Electrons at fillings 2/9, 2/5 and 2/3 of the n = 1 Landau level, above a metal gate

Spin-polarized electrons on the infinite plane are confined to the n = 1 Landau level, with ν particles per flux quantum. Lengths are in magnetic lengths ℓ, and energies in e²/ℓ. A metal plane at distance 1 gives each charge an opposite image. The pair potential is v(r) = 1/r − 1/√(r² + 4), with transform v̂(k) = 2π(1 − exp(−2k))/k. The level's form factor is F = 1 − (1/2)x, with x = k². We bound ε, the least interaction energy per particle less the uniform mean field, in this projected model.

Bounds are rounded outwards: lower ones and their terms down, and upper ones (the trial states' energies) up. Gaps and percentages come from the printed numbers.

The guiding centres Rⱼ have a structure factor s = ⟨|Σⱼ exp(ik·Rⱼ)|²⟩/N ≥ 0, averaged over angles and without the mean density's peak. Write x = k² and [f] = ∫s f exp(−x/2) dx. A particle has on average aₘ = 2ν − 2(−1)ᵐ + [Lₘ] ≥ 0 partners of relative angular momentum m, with Laguerre's Lₘ(x). The statistics make aₘ = 0 for even m. Pairs of holes can't be negative in number either, so aₘ ≥ 8 − 4/ν for odd m. With U = (1 − (1/2)x)² v̂/(4π), ε = ε₀ + [U]/2, where ε₀ = −½∫U exp(−x/2) dx = −0.29788, rounded down. Since s ≥ 0, any W ≤ U has [W] ≤ [U]. A certificate is a W whose moment the constraints bound from below. Interval arithmetic proves each inequality for all x > 0.

Those are the pair constraints. For three-fermion operators O, ⟨O†O + OO†⟩ ≥ 0 gives matrix conditions on the same unknowns. T2 is for a pair with odd m and a hole with angular momentum j about it, up to some m + j. Its diagonal is aₘ/4 + [ψ] ≥ 1, where ψ = 2(i!/(i + l)!) xˡ Lᵢ⁽ˡ⁾(x)² exp(−x/2), i = min(m, j) and l = |m − j|. T1 is for three particles, up to some total angular momentum, and starts with 3a₁ + a₃ ≥ 16 − 16/(3ν).

ν = 2/9.
W = 0.138L₀ + 0.025L₁ + 0.108L₂ + 0.018L₃ = 0.289 − 0.295x + 0.162x²/2 − 0.018x³/6 ≤ U

x | 0.5 | 1 | 1.9 | 4 | 7.7 | 10 | 15
U | 0.3010 | 0.1081 | 0.0008 | 0.2454 | 1.458 | 2.525 | 5.452
W | 0.1614 | 0.0720 | 0.0003 | 0.2130 | 1.450 | 2.439 | 3.964

So [W] = 0.406 − 0.578ν + 0.025a₁ + 0.018a₃, and ε ≥ −0.29788 + 0.13877 = −0.15911.

ν = 2/5. Use T2 for m = 1 and j = 2, with ψ = x(2 − x)² exp(−x/2). The optimum with pair constraints alone violates it, with a₁/4 + [ψ] = 0.705.
W = 0.099L₀ + 0.01075L₁ + 0.087L₂ + 0.007L₃ + 0.031ψ = 0.20375 − 0.20575x + 0.108x²/2 − 0.007x³/6 + 0.031ψ ≤ U

x | 0.5 | 1 | 1.9 | 4 | 6.4 | 12.3
U | 0.3010 | 0.1081 | 0.0008 | 0.2454 | 0.9505 | 3.778
W | 0.1414 | 0.0696 | −9×10⁻⁶ | 0.2372 | 0.9495 | 3.758

So [W] ≥ 0.20716 + 0.006a₃ + 0.031(a₁/4 + [ψ] − 1) + 0.001(3a₁ + a₃ − 8/3), and ε ≥ −0.29788 + 0.10358 = −0.19430.

ν = 2/3. Use T2 for m = 1 and j = 2, with ψ = x(2 − x)² exp(−x/2). The optimum with pair constraints alone violates it, with a₁/4 + [ψ] = 0.884.
W = 0.0959L₀ + 0.00715L₁ + 0.0866L₂ + 0.007L₃ + 0.0286ψ = 0.19665 − 0.20135x + 0.1076x²/2 − 0.007x³/6 + 0.0286ψ ≤ U

x | 0.5 | 1 | 2 | 4 | 6.4 | 11.6 | 15
U | 0.3010 | 0.1081 | 0 | 0.2454 | 0.9505 | 3.379 | 5.452
W | 0.1343 | 0.0653 | −0.0002 | 0.2393 | 0.9503 | 3.372 | 5.384

So [W] = 0.1171 + 0.007(a₃ − 2) + 0.0286(a₁/4 + [ψ] − 1), and ε ≥ −0.29788 + 0.05855 = −0.23933.

Upper bounds come from Hartree–Fock states. Uniform occupation gives νε₀, and each density wave adds its direct energy less its exchange.

State | ν = 2/9 | ν = 2/5 | ν = 2/3
uniform occupation | −0.0661 | −0.1191 | −0.1985
stripes | −0.1190 (period 5) | −0.1670 (period 4.9) | −0.2242 (period 4.9)
triangular Wigner crystal | −0.1346 | −0.1649 | −0.2264 (of holes)
triangular crystal of 2-particle bubbles | −0.1045 | −0.1703 | −0.2251 (of holes)
triangular crystal of 3-particle bubbles | – | −0.1566 | −0.2136 (of holes)

Optimized lower bounds follow, first from the pair constraints up to a given m, and last with one group of them left out.

Constraints | ν = 2/9 | ν = 2/5 | ν = 2/3 | Time
s ≥ 0 alone | −0.2979 | −0.2979 | −0.2979 | –
m ≤ 1 | −0.2979 | −0.2979 | −0.2979 | 0.03 s
m ≤ 3 | −0.1581 | −0.1982 | −0.2412 | 0.03 s
m ≤ 5 | −0.1497 | −0.1981 | −0.2410 | 0.06 s
m ≤ 7 | −0.1492 | −0.1979 | −0.2408 | 0.04 s
m ≤ 11 | −0.1490 | −0.1975 | −0.2406 | 0.07 s
m ≤ 15 | −0.1488 | −0.1974 | −0.2405 | 0.1 s
m ≤ 19 | −0.1486 | −0.1974 | −0.2405 | 0.09 s
pairs and T1 to 15 | −0.1486 | −0.1945 | −0.2405 | 0.2 s
pairs and T2 to 4 | −0.1486 | −0.1934 | −0.2392 | 0.1 s
pairs and T2 to 10 | −0.1479 | −0.1882 | −0.2365 | 0.5 s
pairs and T1 to 15 and T2 to 16 | −0.1457 | −0.1857 | −0.2354 | 1.1 s
m ≤ 19 without the statistics' zeros | −0.1489 | −0.1978 | −0.2407 | –
m ≤ 19 without aₘ ≥ 0 | −0.1743 | −0.2026 | −0.2405 | –
m ≤ 19 without hole pairs | – | – | −0.2450 | –

With gaps relative to the best trial state's gain over uniform occupation:
At ν = 2/9, −0.1457 ≤ ε ≤ −0.1346 (16%); T1 and T2 close 21% of the gap that pairs leave.
At ν = 2/5, −0.1857 ≤ ε ≤ −0.1703 (30%); T1 and T2 close 43% of the gap that pairs leave.
At ν = 2/3, −0.2354 ≤ ε ≤ −0.2264 (32%); T1 and T2 close 36% of the gap that pairs leave.

The first amplitudes at the relaxations' optima are uncertified, and 0 means under 0.0005.

m | 1 | 3 | 5 | 7
pseudopotential Vₘ | 0.128 | 0.0785 | 0.0314 | 0.0175
ν = 2/9: aₘ with pair constraints | 0 | 0 | 0 | 3.39
with T1 and T2 | 0 | 0 | 1.08 | 1.14
in the best trial state | 0.03 | 0.31 | 1.03 | 1.64
ν = 2/5: aₘ with pair constraints | 0.64 | 0 | 5.17 | 1.67
with T1 and T2 | 1.02 | 0.25 | 2.99 | 1.76
in the best trial state | 1.14 | 0.86 | 1.68 | 2.07
ν = 2/3: aₘ with pair constraints | 2.06 | 2.00 | 4.53 | 2.63
with T1 and T2 | 2.30 | 2.00 | 3.43 | 2.85
in the best trial state | 2.14 | 2.70 | 3.04 | 2.76